An electron in an orthorhombic nanocrystal with 10 facets

In nm, the crystal is cut out by x ≤ 4, x + y ≤ 7 and x + z ≤ 5, with their images under all sign changes. Bound the lowest eigenvalue λ of the continuum −∇² with hard walls, and the confinement energy 38.1λ/m meV for an effective mass of m = 0.1 electron masses.

Bounds are rounded outwards (lower ones down, upper ones up). Gaps, percentages and energies in meV come from the printed bounds.

facet | copies | corners | area | distance from (0, 0, 0) | copies×area/distance
x = 4 | 2 | (4, −3, −1), (4, 3, −1), (4, 3, 1), (4, −3, 1) | 12 | 4 | 6
x + y = 7 | 4 | (4, 3, −1), (0, 7, −5), (0, 7, 5), (4, 3, 1) | 24√2 | 7√2/2 | 192/7
x + z = 5 | 4 | (4, −3, 1), (4, 3, 1), (0, 7, 5), (0, −7, 5) | 40√2 | 5√2/2 | 64

The volume is 32 + 224 + 800/3 = 1568/3, and a ball of that volume has a lower level (Faber–Krahn), so λ ≥ 0.3952. A trial state that is constant on scaled copies of the surface gives λ ≤ π²Σ(area/distance)/(3×volume) ≈ π²×97.429/(3×522.67), at most 0.6133.

The section at height z or −z has the area S = 80 for 0 ≤ z ≤ 1 and 90 − 8z − 2z² for 1 ≤ z ≤ 5. By Faber–Krahn in the plane it costs at least V = (2.4048255…)²π/S, so the lowest level of −f″ + Vf is a lower bound. With each slab's least V, integrate −f″ + Vf = 0.364f downwards from f(5) = 0:

down to z | largest S | V ≥ | −f′/f
4.75 | 6.875 | 2.64 | 4.19
4.5 | 13.50 | 1.34 | 2.18
4.25 | 19.875 | 0.914 | 1.51
4 | 26.00 | 0.698 | 1.16
3.75 | 31.88 | 0.569 | 0.938
3.5 | 37.50 | 0.484 | 0.784
3.25 | 42.88 | 0.423 | 0.668
3 | 48.00 | 0.378 | 0.576
2.75 | 52.88 | 0.343 | 0.499
2.5 | 57.50 | 0.315 | 0.432
2.25 | 61.88 | 0.293 | 0.374
2 | 66.00 | 0.275 | 0.322
1.75 | 69.875 | 0.260 | 0.274
1.5 | 73.50 | 0.247 | 0.229
1.25 | 76.88 | 0.236 | 0.186
1 | 80.00 | 0.227 | 0.145
0.75 | 80.00 | 0.227 | 0.107
0.5 | 80.00 | 0.227 | 0.070
0.25 | 80.00 | 0.227 | 0.035
0 | 80.00 | 0.227 | 0.00098

With no node and f still growing at the middle, λ ≥ 0.364. Among states even under x → −x, y → −y and z → −z, Liu's Crouzeix–Raviart bound (9198 faces) puts the first two levels above 0.459 and 0.982. Given the second, Lehmann–Goerisch turns each Ritz upper bound into a lower one, here with polynomials on 70 tetrahedra:

degree | functions | lower | upper | gap/upper | time
2 | 100 | 0.481 | 0.493 | 2.4% | 30 ms
3 | 328 | 0.48669 | 0.48697 | 0.057% | 60 ms
4 | 768 | 0.486808 | 0.486863 | 0.011% | 0.1 s
6 | 2564 | 0.4868355 | 0.4868435 | 0.0016% | 0.7 s

With 0.4868355 ≤ λ ≤ 0.4868435, the energy is 185.484 to 185.488 meV, of which Faber–Krahn proves 81% and the slices 75%. The lowest level that is odd under x → −x lies in [1.14070, 1.14132], by the same method, so it is 249.11 to 249.36 meV higher. The lowest level that is odd under y → −y lies in [0.735178, 0.735239], by the same method, so it is 94.615 to 94.642 meV higher. The lowest level that is odd under z → −z lies in [1.06350, 1.06361], by the same method, so it is 219.70 to 219.76 meV higher.